Weighted clusters for the transverse-field Ising antiferromagnet on a partly bond-decorated star lattice, J = (1, 1), h = 1

Spins 1/2 with Pauli matrices X, Y, Z sit on the infinite star lattice with an extra site on each bond of one kind. Its 2D cell has nine sites (A1 to A6, B1 to B3), and B1(1,0) is B1 shifted by (1,0) cells. Each cell's twelve bonds form two symmetry classes:
class 1, J₁ = 1: A1–A2, A1–A3, A2–A3, A4–A5, A4–A6, A5–A6 (original bonds, making triangles)
class 2, J₂ = 1: A1–B3, A2–B2, A3–B1, A4–B2, A5–B1(1,0), A6–B3(0,1) (making three-site paths)
H = Σ J ZᵢZⱼ − h Σ Xᵢ counts each bond once, with h = 1. Bound the ground-state energy per site, e.

Bounds are rounded outwards (lower ones down, upper ones up). Gaps and percentages come from the printed numbers.

Let z₁, z₂ be the means of ⟨ZZ⟩ over each class and x(A), x(B) those of ⟨X⟩ over each letter's sites. Then e = (2/3)z₁ + (2/3)z₂ − (2/3)x(A) − (1/3)x(B). A site's X term anticommutes with its half of its bonds, of norm 1.5 at an A site and 1 at a B site. Their squares add, so e ≥ −(2/3)√(1² + 1.5²) − (1/3)√(1² + 1²) ≥ −1.6733.

Any state bounds e from above. These repeat a unit along the given cell vectors, perhaps with commuting or disjoint gates on top, so that interval arithmetic can evaluate them on the infinite lattice.
optimized unit | repeated by | e ≤
nine unentangled spins | (1,0) (0,1) | −1.1970
nine spins with 12 commuting gates exp(−iθSᶻSᶻ), one a bond, in local axes | (1,0) (0,1) | −1.2474
one 15-site and one 12-site cluster | (1,1) (1,−2) | −1.2568
one 15-site and one 12-site cluster joined by four 4-site gates | (1,1) (1,−2) | −1.2772

For Anderson's cluster bound, spread one cell's total couplings, 6 for z₁, 6 for z₂, −6 for x(A) and −3 for x(B), over the matching terms in a cluster, to make an operator W. Averaged over its symmetry copies, ⟨W⟩ = 9e in the ground state, so e ≥ λ/9 for its lowest eigenvalue λ. The weights can be tuned, and other terms added with weights that cancel over equivalent places, since neither changes that average. These are five of 26 clusters tried with tuned weights, each the best trade-off of bound and simplicity in its size range, except II, picked as a weaker contrast:
I, A1 with its three neighbours and one further site: A1, B3, A6(0,−1), A2, A3
II, a class-1 triangle with its three neighbours: A1, A2, A3, B1, B2, B3
III, A1 with its three neighbours and four further sites: A1, B3, A2, A3, B1, B2, A4, A5(−1,0)
IV, a class-1 triangle with its three neighbours and three further sites: A1, A2, A3, B1, B2, B3, A4, A5(−1,0), A6(0,−1)
V, A1 with its three neighbours and nine further sites: A1, B3, A6(0,−1), A2, A3, B1, B2, A4, A5(−1,0), A5, A4(−1,0), A6, A6(−1,0)

The table has certified lower bounds on e, with the number of free weights in brackets. The gap is from a row's best bound to the best trial state's energy, relative to that energy's magnitude, 1.2772.
cluster | sites | bonds by class | equal weights | tuned weights | added pair terms | added three-site terms | gap | seconds
I | 5 | 3+2 | −1.3571 | −1.3130 (4) | −1.3046 (8) | −1.3032 (12) | 2.0% | <0.1
II | 6 | 3+3 | −1.3285 | none free | none free | none free | 4.0% | <0.1
III | 8 | 3+5 | −1.3250 | −1.2955 (6) | −1.2924 (27) | −1.2923 (121) | 1.2% | 1
IV | 9 | 3+6 | −1.3215 | −1.2923 (2) | −1.2923 (4) | −1.2923 (6) | 1.2% | 0.2
V | 13 | 9+6 | −1.3355 | −1.2895 (13) | not run | not run | 0.96% | 16
On V, tuned weights close 79% of the gap from −1.3355. The 5 sites of I beat the 6 of II by 0.0253.

Number the sites of IV from 1 to 9. Each row's terms share its weight evenly.
for | terms | equal weight | mean in a ground state of that W | tuned weight
z₁ | 1–2, 1–3, 2–3 | 6 | −0.307 | 6
z₂ | 1–6, 2–5, 3–4 | 3 | −0.548 | 4.6
z₂ | 4–8, 5–7, 6–9 | 3 | −0.500 | 1.4
x(A) | 1, 2, 3 | −3 | 0.698 | −5.8
x(A) | 7, 8, 9 | −3 | 0.858 | −0.2
x(B) | 4, 5, 6 | −3 | 0.747 | −3
Equal weights let x(A) be 0.698 on site 1 but 0.858 on the equivalent site 7. Tuning gives these two terms the weights −1.9 and −0.067, and both means become 0.743 in a mixture of the tuned W's lowest states. With these rounded weights, interval Cholesky factorization proves W ≥ −11.6309, so e ≥ −1.2924. The table's −1.2923 comes from a separate certificate, with the weights tuned to seven decimals.

The best lower bound is the table's entry for V with tuned weights, whose certificate isn't printed. So −1.2895 ≤ e ≤ −1.2772, which is 0.0802 to 0.0925 below the unentangled state's −1.1970. Diagonalizing 9 sites with periods (1,0) (0,1) gives an uncertified −1.2923, which the lower bound rules out for the infinite lattice.
uncertified mean | optimum of cluster V | best trial state | difference × coefficient in e
z₁ | −0.2730 | −0.2604 | 0.0084
z₂ | −0.5563 | −0.5065 | 0.0332
x(A) | 0.7452 | 0.7729 | −0.0185
x(B) | 0.7195 | 0.7522 | −0.0109
The last column adds up to 0.0122, which differs from cluster V's gap of 0.0123 owing to rounding.

Retuning cluster IV, without added terms, at other values of h gives these bounds, beside its uncertified means:
h | e ≥ | z₁ | z₂ | x(A) | x(B)
0.25 | −0.9136 | −0.33 | −0.96 | 0.23 | 0.17
0.5 | −0.9938 | −0.32 | −0.85 | 0.45 | 0.38
0.75 | −1.1239 | −0.30 | −0.70 | 0.62 | 0.57
1.25 | −1.4877 | −0.24 | −0.45 | 0.82 | 0.82
1.5 | −1.7000 | −0.22 | −0.37 | 0.87 | 0.87
2 | −2.1524 | −0.18 | −0.27 | 0.93 | 0.93
Used as a trial state at another h, the original ground state has energy e + (−(2/3)x(A) − (1/3)x(B))(h − 1), which can't be below that row's bound. Since e ≤ −1.2772, h = 1.25 gives (2/3)x(A) + (1/3)x(B) ≤ (−1.4877 + 1.2772)/(−0.25) ≤ 0.842 and h = 0.75 gives (2/3)x(A) + (1/3)x(B) ≥ (−1.1239 + 1.2772)/0.25 ≥ 0.613.